Flux 0 or π in the spinless t–V model on the two-leg ladder

Spinless fermions move on an infinite one-dimensional lattice with sites A and B in each cell. Each cell's bonds, with the far end's cell offset in brackets, are of two types:
  α (legs): A–A(1), B–B(1), with t = 1, V = 6
  β (rungs): A–B, with t = 0.7, V = 4.2
Each site has three bonds.

  H = Σ_bonds [−t T_ij + V n_i n_j],

with T_ij = c†_i c_j + h.c. and n_i = c†_i c_i. In a second model t has the opposite sign on B–B(1) and A–B, in every cell. Which has the lower ground-state energy per site e, at n = 1/6, 1/4, 1/2, 2/3 and 3/4 fermions per site?

Bounds are rounded outwards (lower ones down, upper ones up), and a tiny safety margin can shift even round values. Gaps come from the printed numbers.

Only the product of signs around a ring matters. The mean diagonal element of the k-th power of the matrix −t_ij sums closed walks of k steps. For k = 2 to 6 it is 2.49, 0, 12.1201, 0 and 71.420649 in the first model, and 2.49, 0, 8.2001, 0 and 30.378249 in the second, so rings of four sites tell them apart.

Lower bounds come from Anderson's argument. In a symmetry-averaged state equivalent terms have equal means, so one cell of H − μ Σ n_i has the same mean as any cluster operator h with the same total coefficient for each type of term. That mean is at least the lowest level of h over all particle numbers. All sites are equivalent. In the second model the symmetries may change signs of c, so within a type a hopping on a reversed bond counts with a minus sign. The coefficients are optimized on the sites A0 B0 A1 B1 A2 B2, and then on A0 B0 A1 B1 A2 B2 A3 B3 A4 B4 A5 B5 A6, in 4 s a point. Sites are named by position, so B1 is site B of cell 1. Upper bounds are from matrix-product states of bond dimension up to 56. The gap between the two is given relative to the energy that the upper bound gains over uncorrelated sites, filled at random.

For the first model at n = 1/2, with sites numbered from 1 as listed, the coefficients on six sites, at μ = 7.47, round to
  h = −2(T_13 + T_24 + T_35 + T_46)/4 − 0.26(T_12 + T_56)/2 − 0.44 T_34 + 12(n_1 n_3 + n_2 n_4 + n_3 n_5 + n_4 n_6)/4 − 3.73(n_1 n_2 + n_5 n_6)/2 + 7.93 n_3 n_4 − 1.44(n_1 + n_2 + n_5 + n_6)/4 − 13.5(n_3 + n_4)/2.
With 0, 1, 2, … fermions the lowest levels are about 0.00, −7.26, −7.760, −7.771, −7.35, −6.43, 1.26. The proved minimum gives e ≥ [−7.7707 + 7.47]/2 ≥ −0.1504.

For the second, the coefficients on six sites, at μ = 8.1, round to
  h = −(T_13 + T_35)/2 + (T_24 + T_46)/2 + 0.15(T_12 + T_56)/2 + 0.55 T_34 + 6(n_1 n_3 + n_3 n_5)/2 + 6(n_2 n_4 + n_4 n_6)/2 − 4.44(n_1 n_2 + n_5 n_6)/2 + 8.64 n_3 n_4 − 0.78(n_1 + n_5)/2 − 0.78(n_2 + n_6)/2 − 7.32 n_3 − 7.32 n_4.
The levels are about 0.00, −7.94, −8.392, −8.392, −8.392, −7.94, 0.00. The proved minimum gives e ≥ [−8.3925 + 8.1]/2 ≥ −0.1463. A separate certificate, not shown, has less rounded coefficients, and its own minimum over all particle numbers gives −0.1460.

The table's other lower bounds, including all those on 13 sites, come from separate certificates that are not shown. Unless stated otherwise, what follows uses the better lower bound in each row.
n | model | lower bound, 6 sites | lower bound, 13 sites | upper bound | uncorrelated sites | gap
1/6 | first | −0.4501 | −0.3840 | −0.3695 | 0.2250 | 2.4%
1/6 | second | −0.3532 | −0.3196 | −0.3067 | 0.2250 | 2.4%
1/4 | first | −0.4858 | −0.4259 | −0.4083 | 0.5063 | 1.9%
1/4 | second | −0.4464 | −0.4010 | −0.3848 | 0.5063 | 1.8%
1/2 | first | −0.1504 | −0.1160 | −0.1155 | 2.0250 | 0.023%
1/2 | second | −0.1460 | −0.1188 | −0.1180 | 2.0250 | 0.037%
2/3 | first | 2.1839 | 2.2943 | 2.3157 | 3.6000 | 1.7%
2/3 | second | 2.1743 | 2.2961 | 2.3183 | 3.6000 | 1.7%
3/4 | first | 3.5642 | 3.6241 | 3.6417 | 4.5563 | 1.9%
3/4 | second | 3.6036 | 3.6490 | 3.6652 | 4.5563 | 1.8%

The second energy minus the first lies, at
  n = 1/6: between −0.3196 + 0.3695 = 0.0499 and −0.3067 + 0.3840 = 0.0773, so the first model is lower.
  n = 1/4: between −0.4010 + 0.4083 = 0.0073 and −0.3848 + 0.4259 = 0.0411, so the first model is lower.
  n = 1/2: between −0.1188 + 0.1155 = −0.0033 and −0.1180 + 0.1160 = −0.002, so the second model is lower.
  n = 2/3: between 2.2961 − 2.3157 = −0.0196 and 2.3183 − 2.2943 = 0.024, so these bounds do not decide. The trial energies differ by 0.0026.
  n = 3/4: between 3.6490 − 3.6417 = 0.0073 and 3.6652 − 3.6241 = 0.0411, so the first model is lower.
The 6-site bounds already decide n = 1/6. By continuity the two energies cross between n = 1/4 and 1/2, and between n = 1/2 and 3/4.